A conformal image of the disc, of degree 13 and with twofold symmetry

The region is the image of |z| < 1 under f = z + z³/3 + z⁵/5 + 3z⁷/28 + z⁹/36 + z¹¹/44 + z¹³/52. Bound the lowest eigenvalue λ of the continuum −∇² with a hard wall.

Bounds are rounded outwards (lower ones down, upper ones up). Gaps and percentages come from the printed bounds.

Here f′ = 1 + z² + z⁴ + 3z⁶/4 + z⁸/4 + z¹⁰/4 + z¹²/4. As (1 − z²)f′ = 1 − z⁶/4 − z⁸/2 − z¹⁴/4 has a positive real part, f is close-to-convex and so one-to-one (Kaplan). Pulled back to the disc, with z = r exp(iθ), the problem is −∇²ψ = λ|f′|²ψ. The area is π(1 + 1/3 + 1/5 + 9/112 + 1/144 + 1/176 + 1/208) ≤ 1.63113π, so with j = 2.4048255…, Faber–Krahn gives λ ≥ j²/1.63113 ≥ 3.545. The trial state 1 − r² gives λ ≤ 1/(1/6 + 1/60 + 1/210 + 1/896 + 1/15840 + 1/27456 + 1/43680) ≤ 5.282. The torsion function solves −∇²w₁ = |f′|² term by term:

source | term of w₁ | ∫source×w₁/π
1 | (1 − r²)/4 | 0.15706
r⁴ | (1 − r⁶)/36 | 0.02832
r⁸ | (1 − r¹⁰)/100 | 0.01181
9r¹²/16 | 9(1 − r¹⁴)/3136 | 0.00365
r¹⁶/16 | (1 − r¹⁸)/5184 | 0.00026
r²⁰/16 | (1 − r²²)/7744 | 0.00018
r²⁴/16 | (1 − r²⁶)/10816 | 0.00013
2r² × cos 2θ | (r² − r⁴)/6 × cos 2θ | 0.02216
2r⁶ × cos 2θ | (r² − r⁸)/30 × cos 2θ | 0.00937
3r¹⁰/2 × cos 2θ | 3(r² − r¹²)/280 × cos 2θ | 0.00389
3r¹⁴/8 × cos 2θ | (r² − r¹⁶)/672 × cos 2θ | 0.00062
r¹⁸/8 × cos 2θ | (r² − r²⁰)/3168 × cos 2θ | 0.00014
r²²/8 × cos 2θ | (r² − r²⁴)/4576 × cos 2θ | 0.00011
2r⁴ × cos 4θ | (r⁴ − r⁶)/10 × cos 4θ | 0.00513
3r⁸/2 × cos 4θ | (r⁴ − r¹⁰)/56 × cos 4θ | 0.00212
r¹²/2 × cos 4θ | (r⁴ − r¹⁴)/360 × cos 4θ | 0.00045
3r¹⁶/8 × cos 4θ | 3(r⁴ − r¹⁸)/2464 × cos 4θ | 0.00023
r²⁰/8 × cos 4θ | (r⁴ − r²²)/3744 × cos 4θ | 0.00006
3r⁶/2 × cos 6θ | 3(r⁶ − r⁸)/56 × cos 6θ | 0.00102
r¹⁰/2 × cos 6θ | (r⁶ − r¹²)/216 × cos 6θ | 0.00022
r¹⁴/2 × cos 6θ | (r⁶ − r¹⁶)/440 × cos 6θ | 0.00015
3r¹⁸/8 × cos 6θ | 3(r⁶ − r²⁰)/2912 × cos 6θ | 0.00008
r⁸/2 × cos 8θ | (r⁸ − r¹⁰)/72 × cos 8θ | 0.00008
r¹²/2 × cos 8θ | (r⁸ − r¹⁴)/264 × cos 8θ | 0.00006
r¹⁶/2 × cos 8θ | (r⁸ − r¹⁸)/520 × cos 8θ | 0.00004
r¹⁰/2 × cos 10θ | (r¹⁰ − r¹²)/88 × cos 10θ | 0.00004
r¹⁴/2 × cos 10θ | (r¹⁰ − r¹⁶)/312 × cos 10θ | 0.00003
r¹²/2 × cos 12θ | (r¹² − r¹⁴)/104 × cos 12θ | 0.00001

The last column adds up to m₁ ≤ 0.24742. The disc with the same torsional rigidity πm₁ has a lower level (Kohler-Jobin), so λ ≥ j²/√(8m₁) ≥ 4.1105. Iterate −∇²wₙ₊₁ = |f′|²wₙ exactly, with mₙ = ∫|f′|²wₙ/π and m₀ = area/π. Then wₙ has the energy m₂ₙ₋₁/m₂ₙ, an upper bound, and the variance m₂ₙ₋₂/m₂ₙ − (m₂ₙ₋₁/m₂ₙ)². From below, Payne–Rayner's (∫ψ)² ≥ (4π/λ)∫ψ² gives λ²ⁿ⁺¹ ≥ 4/m₂ₙ, and Temple can use λ₂ ≥ 7.09, twice Faber–Krahn's bound (Krahn–Szegő).

n | m₂ₙ₋₁ | m₂ₙ | variance | Payne–Rayner | Temple | upper | Temple's gap/upper | time so far
1 | 0.247411 | 0.0494703 | 7.96 | 4.3241 | 1.190 | 5.0013 | 76% | 9 ms
2 | 0.0102287 | 0.00213164 | 0.182 | 4.5151 | 4.719 | 4.799 | 1.7% | 60 ms
3 | 0.000445336 | 9.31221×10⁻⁵ | 0.0206 | 4.5904 | 4.7733 | 4.7823 | 0.19% | 0.2 s

The best mixtures of the first two, three and four iterates put λ in [4.738, 4.788], [4.7781, 4.7797] and [4.779575, 4.779582]. Against the last upper bound, Faber–Krahn is 26% too low, and Kohler-Jobin 14%.